A one-dimensional complex A₂B with contact forces

The real line holds two bosons A of mass 3 and charge −1 and one particle B of mass 4 and charge 1. H = Σpᵢ²/2mᵢ + Σgᵢⱼδ(xᵢ − xⱼ) over three pairs (ħ = 1), with the charges' products g(AA) = 1 and g(AB) = −1. Is A₂B stable, and where is the bottom E of its spectrum?

Decimal bounds, including those on the margin of stability, are rounded outwards (lower ones down, upper ones up). Percentages come from the printed bounds.

A pair of reduced mass μ has the cusp exp(−κ|x|), with κ = −μg: κ(AA) = −1 × 3/2 = −3/2 and κ(AB) = 1 × 12/7 = 12/7. So AB is bound at −½ × 12/7 × 1 = −6/7.

Hall–Post: the internal kinetic energy is the sum of the pairs' relative ones with weights (mᵢ + mⱼ)/10, and each weight divides that pair's energy. Dropping the AA repulsion leaves E ≥ −2 × (6/7)/(7/10) = −120/49 ≥ −2.4490.

Barta: E is at least the least Hψ/ψ of any positive ψ. The product ψ of the three cusps cancels every δ, and decays in each gap at the rate a = Σκ of the pairs spanning it. With vᵢ = −∂ᵢ ln ψ/mᵢ, the two orderings up to reflection have
ordering | a | v | Hψ/ψ = −Σ½mv² | probability
AAB | 3/14, 24/7 | −1/14, −15/14, 6/7 | −3/392 − 675/392 − 72/49 = −627/196 | 1/9
ABA | 3/14, 3/14 | −1/14, 0, 1/14 | −3/392 − 3/392 = −3/196 | 8/9
The least value, in AAB, proves E ≥ −627/196 ≥ −3.1990. The probabilities go as 1/Πa, halved for ABA with no separate mirror image, and averaging gives E ≤ −31/84 ≤ −0.3690.

The v need not be a gradient. Squaring ∂ᵢ + mᵢvᵢ proves E ≥ −max Σ½mv² whenever the separation speeds of two neighbours, before and after their exchange, add up to at least −2g: −2 for AA and 2 for AB. The optimum rounds to this, with v reversed and negated in mirror images.
ordering | v | Σ½mv²
AAB | 0, −0.74, 0.56 | 1.4486
ABA | −0.7, 0, 0.7 | 1.47
In AAB, for instance, AA has 2 × (−0.74) = −1.48 and AB has 1.3 + 0.7 = 2 with ABA. Hence E ≥ −1.47.

For an upper bound, let the rate in a gap depend freely on the two groups that it separates: a = 1.1 for A–AB and 2.9 for B–A₂.
ordering | probability | v | Σ½mv² | contacts Σga
AAB | 0.4314 | −11/30, −0.6, 0.725 | 1.793 | 1.1 − 2.9 = −1.8
ABA | 0.5686 | −11/30, 0, 11/30 | 0.4033 | −1.1 − 1.1 = −2.2
The unrounded entries give E ≤ −1.0246, and sums of 3, 8 and 24 such functions, with identical particles told apart and then symmetrized, give −1.1108, −1.1293 and −1.1322 (0.69 s).

Against E ≤ −1.1322, relative gaps are 116% for Hall–Post, 183% for Barta and 29% for the unrounded v, whose bound is −1.4561 (6 ms). Dropping the AA repulsion lowers that to −1.802. Uncertified, the optimum's multipliers (and the trial state) give probability 0.348 (0.502) to ABA and 0.652 (0.498) to AAB, while ⟨δ⟩ is under 0.01 (0.34) for AA and 1.46 (1.30) for AB.

Thresholds are −6/7 for A + AB and 0 for B + A₂. So A₂B is stable, by at least 0.2750 and at most 0.5990, against A + AB.